11 + 2 unequal charges on the sphere S² with the Coulomb repulsion 1/r

13 classical particles lie on the unit sphere in ℝ³: 11 of kind A with charge q = 1 and 2 of kind B with charge q = 3. A pair at chord distance r has the energy qq′ times 1/r. Enclose the lowest total energy E₀.

Bounds are rounded outwards (lower ones down, upper ones up). Unless stated otherwise, gaps come from the printed bounds.

With t = x·y = 1 − r²/2, two unit charges have f(t) = 1/(2 − 2t)^(1/2). The zonal polynomials of S² are P₁ = t, P₂ = (3t² − 1)/2, P₃ = (5t³ − 3t)/2, P₄ = (35t⁴ − 30t² + 3)/8, … By the addition theorem, Σ_ij z_i z_j P_k(t_ij) ≥ 0 for any weights z.

First take z = q. Then any h = Σ c_k P_k ≤ f with c₁, c₂, … ≥ 0 gives E₀ ≥ [289c₀ − 29h(1)]/2, as Σq = 17 and Σq² = 29. That is the Delsarte–Yudin problem for M = 289/29 ≈ 9.966 equal particles. If their low multipoles vanished, a particle's partners would have Σ t^j = M⟨t^j⟩ − 1, with the uniform average ⟨t^j⟩, that is −1, 2.3218, −1, 0.9931, −1, … The best h of degree m touches f at the nodes t of their Gauss or Radau rule, with weights w, and proves 14.5 Σ w f. The table uses the unrounded t and w.
m | t (w) | f(t) | lower bound
1 | −0.112 (8.97) | 0.6707 | 87.18
2 | −1 (2.13), 0.166 (6.83) | 0.5000, 0.7743 | 92.16
3 | −0.667 (3.98), 0.332 (4.99) | 0.5476, 0.8652 | 94.14
4 | −1 (0.54), −0.561 (3.77), 0.356 (4.66) | 0.5000, 0.5659, 0.8813 | 94.33

A single h touches f at the same t for all pairs, whatever their charges. Instead give pairs of the kinds a and b their own h_ab = c_ab + Σ G_k[a, b] P_k ≤ f. If the matrices G_k are positive semidefinite, each multipole term T_k = ½ Σ_ij q_i q_j G_k[a_i, a_j] P_k(t_ij) is nonnegative, and E is a constant plus Σ_pairs qq′(f − h_ab) + Σ T_k. A certificate of degree 4, checked in interval arithmetic, is
h_AA = 0.84509 + 0.5691 P₁ + 0.3386 P₂ + 0.1689 P₃ + 0.0542 P₄
h_AB = 0.80905 + 0.4672 P₁ + 0.2149 P₂ + 0.0699 P₃ + 0.0089 P₄
h_BB = 0.77376 + 0.3836 P₁ + 0.1364 P₂ + 0.029 P₃ + 0.0015 P₄
The G_k pass an exact positivity test, with determinants 3.1×10⁻⁵, 3.0×10⁻⁶, 1.2×10⁻⁵, 2.1×10⁻⁶. The constant is qq′c_ab for each pair, less ½q² Σ_k G_k[a, a] for each particle:
E₀ ≥ 55 × 0.84509 + 66 × 0.80905 + 9 × 0.77376 − 5.5 × 1.1308 − 9 × 0.5505 = 95.66719.

Semidefinite programs give the best certificates. The middle columns are the dual optimum's nearest shell with at least 0.05 partners, as t (partners), and are uncertified.
degree | A around A | A around B | B around B | lower bound | seconds
1 | −0.022 (10) | −0.157 (11) | −0.309 (1) | 87.42 | 0.08
2 | 0.292 (7.73) | 0.091 (8.12) | −0.159 (1) | 92.66 | 0.1
4 | 0.567 (4.17) | 0.239 (7.18) | −0.198 (0.18) | 95.671 | 0.2
5 | 0.581 (3.75) | 0.3 (6.39) | −0.786 (1) | 95.8976 | 0.2
6 | 0.577 (3.78) | 0.318 (6.04) | −0.725 (0.53) | 95.9192 | 0.3
10 | 0.576 (3.79) | 0.319 (6.03) | −0.685 (0.56) | 95.9203 | 0.5
18 | 0.578 (3.77) | 0.317 (6.05) | −0.703 (0.53) | 95.9211 | 0.98

The best of 800 numerical descents (point group C2v) has its nearest pairs in these ranges (up to four in a row).
pairs | t (partners) | energy of all such pairs
A around A | 0.62 to 0.49 (3.82), −0.02 (0.18), −0.1 (0.36), −0.18 to −0.22 (2.18) | 42.9012
A around B | 0.4 to 0.34 (4), 0.23 (2), −0.35 (2), −0.51 (2) | 48.1869
B around B | −0.68 (1) | 4.9034
So 95.9211 ≤ E₀ ≤ 95.9915. Relative to the correlation energy (the 34.01 saved over random positions), the gap is 4.9% with a single h of degree 4, and with matrices 25% at degree 1, 9.8% at 2, 0.94% at 4, 0.28% at 5, 0.21% at 6, 0.21% at 10 and 0.21% at 18.

From unrounded values, the last gap comes from f − h on AB pairs (28%), T₆ (22%), f − h on AA pairs (16%), T₄ (12%) and other terms, each no larger (22% in all). In the degree-18 certificate, the top eigenvectors of G₁, G₂, …, times the charges, weight a B 2.39, 1.78, 1.03, 0.15, −0.88 times as much as an A, against the charge ratio 3.